Handy–Bessis bounds for the potential −r² + r⁴ (three dimensions, ℓ = 0)

A particle in three dimensions has H = ½p² + V(r), with V = −r² + r⁴ and ħ = m = 1. Its angular momentum is ℓ = 0. Bound the lowest level of this sector, E₀.

Bounds, including derived ones, are rounded outwards (lower ones down, upper ones up). Widths and widening factors come from the printed numbers.

The reduced radial function u obeys −0.5u″ + Uu = Eu, with U = V, and vanishes at the origin like r. The lowest state has no node, so μₜ = ∫rᵗ Gu dr, with G = r, are the moments of a positive measure. For a test function Gh, (H − E)Gh = GR with
  R = −0.5h″ − r⁻¹h′ + (r⁴ − r² − E)h.
At E = E₀, ∫GRu dr = 0. Taking h = rᵗ gives
  μₜ₊₄ − μₜ₊₂ − Eμₜ − 0.5t(t + 1)μₜ₋₂ = 0
With μ₀ = 1, in terms of E, μ₁, μ₋₁, μ₂ and μ₃,
  μ₄ = E + μ₂
  μ₅ = Eμ₁ + μ₋₁ + μ₃
  μ₆ = 3 + E + μ₂ + Eμ₂
  μ₇ = 6μ₁ + Eμ₁ + μ₋₁ + μ₃ + Eμ₃

Their Hankel matrix must be positive, also when weighted by r⁻¹. For instance,
  μ₂μ₄ − μ₃² = Eμ₂ + μ₂² − μ₃² ≥ 0
  μ₃μ₅ − μ₄² = −E² − 2Eμ₂ + Eμ₁μ₃ − μ₂² + μ₃² + μ₃μ₋₁ ≥ 0
Where that fails, some h has R > 0, which the integral above forbids at E₀. At E = 0.6,
  h = r² − 5r + 6.7
  h′ = 2r − 5
  h″ = 2
  R = r⁶ − 5r⁵ + 5.7r⁴ + 5r³ − 7.3r² + 3r − 7.02 + 5r⁻¹
R is positive for r > 0, with minimum 0.28 at r ≈ 0.914. As h > 0 too, the local energy E + R/h exceeds E, and E₀ > 0.6 (Barta).
At E = 2,
  h = r⁴ − 6.4r³ + 13r² − 6.8r − 3.15
  h′ = 4r³ − 19.2r² + 26r − 6.8
  h″ = 12r² − 38.4r + 26
  R = r⁸ − 6.4r⁷ + 12r⁶ − 0.4r⁵ − 18.15r⁴ + 19.6r³ − 32.85r² + 52r − 32.7 + 6.8r⁻¹
R is positive for r > 0, with minimum 0.10 at r ≈ 1.46. Here h changes sign at r ≈ 1.91. Kept only where h < 0, so that hR < 0, the test function is a trial state of energy below E, so E₀ < 2.
The table has the best bounds found as more moments are used, each with an exactly checked h. Diagonalization guides the search for E. The interval's width is relative to the first excitation energy in this sector, E₁ − E₀ ≈ 4.44.

moments up to | matrix size | E₀ | width | seconds
r⁴ | 3 | ≥ −0.3 | — | 0.06
r⁶ | 4 | ≥ 0.9 | — | 0.06
r⁸ | 5 | [1.27, 1.94] | 0.15 | 0.08
r¹⁰ | 6 | [1.54, 1.74] | 0.045 | 0.07
r¹² | 7 | [1.585, 1.630] | 0.010 | 0.09
r¹⁴ | 8 | [1.6094, 1.620] | 0.0024 | 0.1
r¹⁶ | 9 | [1.6112, 1.6134] | 5.0×10⁻⁴ | 0.1
r²⁰ | 11 | [1.61266, 1.612759] | 2.2×10⁻⁵ | 0.2
r²⁴ | 13 | [1.6127337, 1.6127375] | 8.6×10⁻⁷ | 0.3
r²⁸ | 15 | [1.61273664, 1.61273679] | 3.4×10⁻⁸ | 0.4

With moments up to r¹⁰: leaving out the matrix weighted by r⁻¹ widens the interval to [1.23, 1.97], by a factor of 3.7. Any positive factor may multiply both the measure and the test function, which changes the recursion. With moments up to r¹⁰, and factors scaled to the diagonalized state's size:

factor | E₀ | width
exp(−0.7r) | [1.46, 1.68] | 0.050
exp(−2r) | [1.52, 1.76] | 0.054
exp(−4r) | [1.40, 1.74] | 0.077
exp(−0.4r²) | [1.54, 1.627] | 0.020
exp(−r²) | [1.607, 1.641] | 0.0077
exp(−2r²) | [1.6078, 1.72] | 0.025

With the factor exp(−r²),
  R = −0.5h″ + (2r − r⁻¹)h′ + (r⁴ − 3r² + 3 − E)h
  μₜ₊₄ − 3μₜ₊₂ + [(2t + 3) − E]μₜ − 0.5t(t + 1)μₜ₋₂ = 0
At E = 1.605,
  h = r⁶ − 4.6r⁵ + 6.5r⁴ − 5.4r³ + 5.76r² − 0.56r + 7.46
  h′ = 6r⁵ − 23r⁴ + 26r³ − 16.2r² + 11.52r − 0.56
  h″ = 30r⁴ − 92r³ + 78r² − 32.4r + 11.52
  R = r¹⁰ − 4.6r⁹ + 3.5r⁸ + 8.4r⁷ − 0.345r⁶ − 36.777r⁵ + 30.2475r⁴ + 30.747r³ − 56.3048r² + 30.4988r − 6.8733 + 0.56r⁻¹
R is positive for r > 0, with minimum 0.0095 at r ≈ 0.710. Also h > 0, so E₀ > 1.605.
At E = 1.66,
  h = r⁴ − r³ − 1.4r² − 0.1r − 4
  h′ = 4r³ − 3r² − 2.8r − 0.1
  h″ = 12r² − 6r − 2.8
  R = r⁸ − r⁷ − 4.4r⁶ + 2.9r⁵ + 9.54r⁴ − 7.04r³ − 5.476r² + 5.666r − 1.16 + 0.1r⁻¹
R is positive for r > 0, with minimum 0.050 at r ≈ 0.818. Here h changes sign at r ≈ 2.11, so E₀ < 1.66.

moments up to | E₀ with this factor | width | seconds
r⁴ | ≥ 0.7 | — | 0.04
r⁶ | [1.31, 2.4] | 0.25 | 0.06
r⁸ | [1.46, 1.643] | 0.041 | 0.07
r¹⁰ | [1.607, 1.641] | 0.0077 | 0.08
r¹² | [1.6094, 1.6146] | 0.0012 | 0.1
r¹⁴ | [1.61228, 1.61303] | 1.7×10⁻⁴ | 0.1
r¹⁶ | [1.612706, 1.61283] | 2.8×10⁻⁵ | 0.2
r²⁰ | [1.61273644, 1.6127390] | 5.8×10⁻⁷ | 0.2
r²⁴ | [1.61273674, 1.61273679] | 1.1×10⁻⁸ | 0.3

Perturbation theory about the oscillator 2r², whose lowest state is r exp(−r²), multiplies that state by 1 + h₁ + h₂ + …, with
  h₁ = (7r² − 2r⁴)/16
  h₂ = (42r² + 105r⁴ − 68r⁶ + 12r⁸)/1536
Its partial sums, of the terms as rounded, compare with the best bounds on E₀ as follows.

order | energy term | sum | (sum − nearer bound)/(E₁ − E₀)
0 and 1 | 1.6875 | 1.68750 | 0.017
2 | −21/256 ≈ −0.08203 | 1.60547 | −0.0016
3 | 63/4096 ≈ 0.01538 | 1.62085 | 0.0018
4 | ≈ −0.02443 | 1.59642 | −0.0037
5 | ≈ 0.05262 | 1.64904 | 0.0082
6 | ≈ −0.12979 | 1.51925 | −0.021

Let E* be the lowest level for ℓ = 1. With test functions r² exp(−r²) h,
  R = −0.5h″ + (2r − 2r⁻¹)h′ + (r⁴ − 3r² + 5 − E)h
  μₜ₊₄ − 3μₜ₊₂ + [(2t + 5) − E]μₜ − 0.5t(t + 3)μₜ₋₂ = 0
  μ₄ = −5 + E + 3μ₂
  μ₅ = −7μ₁ + Eμ₁ + 2μ₋₁ + 3μ₃
  μ₆ = −10 + 3E + Eμ₂
At E = 3.2,
  h = r⁴ − 6r³ + 10r² − 4.8r + 6.3
  h′ = 4r³ − 18r² + 20r − 4.8
  h″ = 12r² − 36r + 20
  R = r⁸ − 6r⁷ + 7r⁶ + 13.2r⁵ − 13.9r⁴ − 32.4r³ + 25.1r² + 35.76r − 38.66 + 9.6r⁻¹
R is positive for r > 0, with minimum 0.046 at r ≈ 1.28. Also h > 0, so E* > 3.2.
At E = 3.5,
  h = r⁴ + 20r³ − 35r² − 5r − 50
  h′ = 4r³ + 60r² − 70r − 5
  h″ = 12r² + 120r − 70
  R = r⁸ + 20r⁷ − 38r⁶ − 65r⁵ + 64.5r⁴ + 165r³ − 56.5r² − 197.5r + 100 + 10r⁻¹
R is positive for r > 0, with minimum 1.5 at r ≈ 0.872. Here h changes sign at r ≈ 2.16, so E* < 3.5.
Moments up to r²⁴ put E* in [3.34722448, 3.34722455], and E* − E₀ in [1.73448769, 1.73448781].